The dipole moment μ_z of HNP⁻ from density matrices under an energy cap

HNP⁻ lies in the yz plane, with z pointing from N to P and H on the +y side. It has N–H = 1.04 Å, N–P = 1.66 Å and ∠HNP = 108°. Ĥ is the Coulomb Hamiltonian of 10 electrons (14 more are frozen) in 8 orbitals: 7a′² 8a′² 9a′² 2a″² 10a′² of Hartree–Fock (RHF) in aug-cc-pVDZ, and the 3 virtual combinations closest to the STO-3G space. Its rounded integrals define a finite-basis problem, not the continuum one. Energies are in mEh, with totals counted from E(RHF) = −395.712 Eh. The Fock levels are 7a′ −491 (51% on P), 8a′ −322 (55% on N), 9a′ −220 (55% on N), 2a″ −179 (68% on N), 10a′ −34 (88% on P), 3a″ 374 (68% on P), 11a′ 703 (58% on P) and 12a′ 821 (50% on H). Percentages are uncertified weights of orbitals on atoms and, below, of vectors in excitations i → a of the RHF determinant (only the largest are listed).

ψ is the lowest of 616 ¹A′ states (in Cs), and A is the dipole moment μ_z, Σqz over all charges q, about the centre of nuclear charge (in D). Operators are projected on these states. Enclose ⟨A⟩ in ψ by semidefinite programs over the 616 elements of the one- and two-electron density matrices, given the electron number N, the spin S and an upper bound U on the energy. Bounds are rounded outwards. Widths are taken from the printed bounds; other table entries, intermediate steps and diagnostics use unrounded values.

The one-electron matrix of A has the rounded eigenvalues −5.79, −3.69, −2.41, 0.03, 4.85, 4.88, 5.92, 6.74, and the frozen electrons add −10.04. Filling the unrounded ones from either end with 5 pairs gives A₋ = −24.1 ≤ A ≤ A₊ = 34.9. Shell by shell, RHF gives −10.035 (frozen electrons) + 2×1.485 (7a′) + 2×2.133 (8a′) + 2×1.106 (9a′) + 2×2.867 (2a″) − 2×2.894 (10a′) ≈ −0.64. Every state has ⟨O†O⟩ ≥ 0 for O ~ aa (D), a†a† (Q) and a†a (G), and ⟨O†O + OO†⟩ ≥ 0 for aaa (T1). For O ~ a†a that keep its spin and spatial symmetry, the eigenstate ψ also obeys 16 Brillouin equations ⟨[Ĥ, O]⟩ = 0 (B) and, being the lowest, stability, ⟨[O†, [Ĥ, O]]⟩ ≥ 0 (St). So ⟨A⟩ lies between the extremes of A over all density matrices that pass these tests and have ⟨Ĥ⟩ ≤ U; no gap is needed. With U = −68.04, from full CI, verified dual solutions give these intervals, whose widths are in units of 0.361, the distance from RHF's −0.642 to the uncertified true −1.003:
conditions | largest block | seconds | energy ≥ | ⟨A⟩ | width
D and occupations ≤ 2 | 24 | 0.89 | −4541 | [−24.0, 27.0] | 140
DQ | 24 | 0.90 | −398 | [−7.8, 9.4] | 48
DQG | 40 | 2.7 | −76.3 | [−2.4, 0.4] | 7.8
DQG + B | 40 | 2.9 | −76.3 | [−1.48, −0.53] | 2.6
DQG + T1 | 94 | 12 | −71.9 | [−2.0, 0.0] | 5.5
DQG + T1 + B | 94 | 12 | −71.9 | [−1.32, −0.69] | 1.7

B removes 66% of the DQG width. It cannot raise the energy bound, since the relaxed set is closed under orbital rotations. T1 takes the distance from that bound to U from 8.26 to 3.86, for which a square-root law predicts a width of 2.8×√(3.86/8.26) ≈ 1.9; it is 2. Keeping occupations between 0 and 2, DQG + B gives [−1.6, −0.4] without D, [−1.9, 0.3] without Q and [−5.2, 6.8] without G.

On states of this N and S, with the squares O†O sorted by O's spin, the DQG certificates read, with rounded multipliers, A + 2.4 ⪰ 0.0818(U − Ĥ) + squares, whose mean in ψ includes 68% from singlet G, 14% from triplet G and 9.5% from singlet Q; and 0.4 − A ⪰ 0.0821(U − Ĥ) + squares, whose mean in ψ includes 66% from singlet G, 14% from triplet G and 11% from singlet Q. DQG's extreme one-electron density matrices (uncertified) differ most in:
element | of A | at the minimum | in ψ | at the maximum
2a″–3a″ | 3.23 | −0.164 | −0.054 | 0.060
9a′–11a′ | 2.86 | −0.035 | 0.015 | 0.076
8a′–11a′ | 1.38 | −0.001 | 0.031 | 0.061
10a′–12a′ | 0.72 | −0.013 | 0.009 | 0.044
The minimum has |⟨[Ĥ, O]⟩| = 150 for the rotation of 2a″ into 3a″, and a violated doublet T1 condition, led by a(7a′) a(7a′) a(12a′). The maximum has |⟨[Ĥ, O]⟩| = 140 for the rotation of 2a″ into 3a″, and a violated doublet T1 condition, led by a(7a′) a(9a′) a(11a′).

Looser caps give these intervals, beside the extremes over genuine states under the same cap:
cap U | all ¹A′ states (uncertified) | DQG | DQG + B | DQG + B + St
none | – | [−24.1, 34.9] | [−22.6, 33.5] | [−10.5, 14.2]
0 (RHF) | [−4.8, 2.8] | [−5.1, 3.1] | [−2.7, 0.7] | [−2.7, 0.7]
−64.5 (CISD) | [−1.9, −0.1] | [−2.6, 0.7] | [−1.6, −0.4] | [−1.6, −0.4]
−68.04 (full CI) | [−1.035, −0.972] | [−2.4, 0.4] | [−1.48, −0.53] | [−1.48, −0.53]

Under the RHF and CISD caps, DQG + B gives a narrower interval than perfect knowledge of which density matrices belong to states would. With no cap, B and St leave 42% of DQG's interval, and B alone 95%. The RHF value, −0.642, is first excluded by DQG + T1 + B, and that proves that correlation in this space lowers ⟨A⟩ by 0.04 to 0.68 D. ⟨A⟩ is negative, as DQG + B is the first to prove.